Heisenberg ring of four spins with a uniform cavity mode

With Pauli matrices X, Y, Z, and no cut-off on the quanta, whose energy is the unit,
H = h + a†a + gV(a + a†), g = 0.6,
h = X₁ + X₂ + X₃ + X₄ + 0.5(X₁X₂ + Y₁Y₂ + Z₁Z₂ + X₁X₄ + Y₁Y₄ + Z₁Z₄ + X₂X₃ + Y₂Y₃ + Z₂Z₃ + X₃X₄ + Y₃Y₄ + Z₃Z₄),
V = Z₁ + Z₂ + Z₃ + Z₄.
Enclose the lowest energy E.

Bounds, which may include a small safety margin, are rounded outwards (lower ones down, upper ones up). Gaps come from the printed numbers.

h has the lowest level −4.000. With |A|² = A†A, dropping |a + gV|² leaves h − 0.36V² ≥ −4.853, where
V² = 4 + 2(Z₁Z₂ + Z₁Z₃ + Z₁Z₄ + Z₂Z₃ + Z₂Z₄ + Z₃Z₄).
The bound ignores the commutators
C = [h, V] = −2i(Y₁ + Y₂ + Y₃ + Y₄),
D = [V, C] = −4(X₁ + X₂ + X₃ + X₄),
C†C = 16 + 8(Y₁Y₂ + Y₁Y₃ + Y₁Y₄ + Y₂Y₃ + Y₂Y₄ + Y₃Y₄).

Eigenstates have ⟨[H, Va]⟩ = ⟨(C − V)a − gV²⟩ = 0. Adding cg times this and its adjoint turns the square into |a + g(1 − c)V − gcC|², and leaves h − g²[(1 + c²)V² − c(1 − c)D + c²C†C]. Its lowest level, a lower bound on E for any c, is at least −4.770 at c = 0.03, −4.725 at 0.05, −4.647 at 0.1, −4.650 at 0.15 and −4.766 at 0.2 (near the best of eleven values tried, 10 ms in all). For c = 0.1 the operator is
h − 0.3636V² + 0.0324D − 0.0036C†C = −1.512 + 0.8704(X₁ + X₂ + X₃ + X₄) + 0.5(X₁X₂ + X₁X₄ + X₂X₃ + X₃X₄) + 0.4712(Y₁Y₂ + Y₁Y₄ + Y₂Y₃ + Y₃Y₄) − 0.2272(Z₁Z₂ + Z₁Z₄ + Z₂Z₃ + Z₃Z₄) − 0.0288(Y₁Y₃ + Y₂Y₄) − 0.7272(Z₁Z₃ + Z₂Z₄).

The adiabatic bound works with the coordinate q = (a + a†)/2 instead. The zero-point energy of an oscillator of frequency κ gives a†a ≥ (1 − κ²)q² − (1 − κ)/2, and what is left can be minimized at each q. The lowest level of h + 1.2qV is concave in q, so it lies above its chords, and its slope is at most 4.8 in size. At q = 0, ±0.4, …, ±2.8 it is at least −4.001, −4.219, −4.773, −5.507, −6.66, −8.401, −10.195, −12.023. With κ = 0.05 the worst piece is 0.569 − 4.485q + 0.9975q² − 0.475, at q ≈ 2.248, so E ≥ −4.948. A finer and wider grid gives −4.943 at κ = 0.05, and a coherent state at q = 2.3 gives E ≤ −4.452.

Ritz gives −4.234 with 1 quantum, −4.313 with 2, −4.357 with 4, −4.361 with 8 and −4.48411 with 16. From below, E ≥ x if every 16×16 pivot Fₙ = h + n − x − (n + 1)g²VFₙ₊₁⁻¹V is positive, where a completed square shows Fₙ ≥ n/2 for large n. With that and Ritz at 32 quanta, E is in [−4.4843882, −4.4843881] (80 ms). Relative to the shift from h's level (≈ 0.484) the gaps are 76% (square), 34% (commutator) and 95% (adiabatic).

uncertified means | h | V² | D | C†C
lowest level at c = 0 | −0.35 | 12.51 | 9.40 | 6.64
at c = 0.1 | 0.04 | 13.52 | 7.82 | 8.26
Ritz state, with ⟨a†a⟩ ≈ 5.0 | 0.55 | 14.36 | 5.81 | 15.97

As g varies, with the lower bounds on the left:
g | square | commutator (c) | adiabatic (κ) | E | coherent state
0.15 | −4.046 | −4.026 (0.2) | −4.026 (0.95) | [−4.016, −4.015] | −3.999
0.3 | −4.189 | −4.107 (0.25) | −4.100 (0.82) | [−4.066, −4.065] | −3.999
0.45 | −4.446 | −4.260 (0.25) | −4.248 (0.55) | [−4.165, −4.164] | −3.999
0.6 | −4.853 | −4.647 (0.1) | −4.943 (0.05) | [−4.485, −4.484] | −4.452
0.9 | −11.393 | −11.326 (0.05) | −11.769 (0) | [−11.275, −11.274] | −11.265
1.2 | −21.276 | −21.243 (0.02) | −21.714 (0) | [−21.216, −21.215] | −21.212